Ground state of 17 particles with the logarithmic repulsion −ln r on an open cylinder

17 identical classical particles lie on the cylinder ρ = 1, 0 ≤ z ≤ 4 (ρ is the distance from the z axis). Each of the 136 pairs adds v = −ln r, with r the straight-line distance. Enclose the lowest energy E₀ over all configurations.

Bounds, including the cost of any other n, are rounded outwards (lower ones down, upper ones up). Gaps come from the printed bounds.

The tangent in r² at r = 3.26 gives v ≥ −0.68173 − 0.047048r² (rounded outwards). All points lie in a ball of squared radius 5, so Σ_pairs r² ≤ 1445, and E₀ ≥ −160.7. A regular 17-gon at ρ = 1 has the distances 0.367, 0.722, 1.053, 1.347, 1.596, 1.79, 1.924, 1.991. Unrounded, they give v = 1.00, 0.325, −0.0515, −0.298, −0.468, −0.582, −0.654, −0.689, so E₀ ≤ −24.0.

The best of 600 numerical descents (point group Cs), with its particles grouped by place on the meridian, and with distances and energies from the unrounded positions:
particles | ρ | z | azimuths φ (°) | nearest r | Σv within
7 | 1 | 0 | 28 81 133 183 234 287 338 | 0.84 to 0.87 | −6.81
2 | 1 | 1.73 | 68 248 | 1.745 | −0.69
8 | 1 | 4 | 0 45 91 136 180 225 271 316 | 0.76 to 0.77 | −8.32
Pairs between rows add −10.96 (1 with 2), −80.84 (1 with 3), −15.58 (2 with 3). The total, verified and rounded up, gives E₀ ≤ −123.20.

Let K(x, x′) = Σ_m K_m(s, s′) cos m(φ − φ′), s being the place on the meridian. If each K_m is a positive semidefinite form in a few functions of s, then Σ_ij K, with i = j included, is a sum of squares. Subtracting it and sharing the one-body terms among the pairs gives E₀ ≥ 136 min [v − 2K(x, x′) + W(x) + W(x′)] with W = −K(x, x)/16. With functions adapted to the trial configuration above, a semidefinite program picks K at sampled positions, and the minimum is then bounded rigorously on small cells that cover all positions. Its dual, the relaxed optimum, is a pair distribution that no configuration need have. The table gives its (uncertified) particle count and mean z in zones cut midway between the rows above. Gaps are relative to 17a|v′(a)| = 17.0, with a = 0.845 the median nearest distance.
functions for m = 0, 1, … | relaxed optimum | lower bound | gap | seconds
4 3 | 8.37 at 0.12, 0.14 at 1.47, 8.49 at 3.87 | −131.66 | 50% | 5.8
6 4 3 | 7.92 at ≈0, 1.03 at 1.87, 8.05 at 3.98 | −125.79 | 15% | 8.7
7 6 5 4 2 | 7.5 at ≈0, 2 at 1.98, 7.5 at 4 | −123.93 | 4.3% | 7.5
10 9 8 7 6 4 2 | 7.51 at ≈0, 2 at 2, 7.49 at 4 | −123.48 | 1.6% | 9.7
13 12 11 11 10 9 7 6 3 | 7.5 at ≈0, 2 at 2, 7.5 at 4 | −123.46 | 1.5% | 11

A harmonic costs nothing on a thin ring where its own sum vanishes. On the trial's largest row, the unrounded angles give Σ_ij cos m(φ − φ′) = 1×10⁻⁷, 0.003, 0, 3×10⁻⁵, 1×10⁻⁸, 0.03, 6×10⁻⁶, 63.91 for m = 1 to 8. Of the best kernel's gap of 0.26 (with shares from unrounded values), 68% is the trial's Σ_ij K, led by m = 0 (67%). Passing from sampled positions to whole cells loses 1%, and the rest is pairs above the minimum.

The number n of particles with 0.875 < z < 3.125 is 2 in the trial and 2 in the best kernel's relaxed optimum. Once n is fixed, pairs with two, one or no particles there can have separate minima. For n = 2 a new kernel gives 1 × (−1.0309) + 30 × (−0.90044) + 105 × (−0.90883) ≥ −123.48. One more kernel is made for n = 0 to 1 together and one for n = 3 to 17 together (28 s in all), and each n takes the best bound from any kernel, the earlier ones included:
n | E, at least
0 | −122.76
1 | −123.19
2 | −123.46
3 | −123.03
4 | −122.23
5 to 17 | −121.38
Every ground state thus has n = 2, and any other n costs at least 0.01 more. In all, −123.46 ≤ E₀ ≤ −123.20, a gap of 1.5% against the tangent's 221%.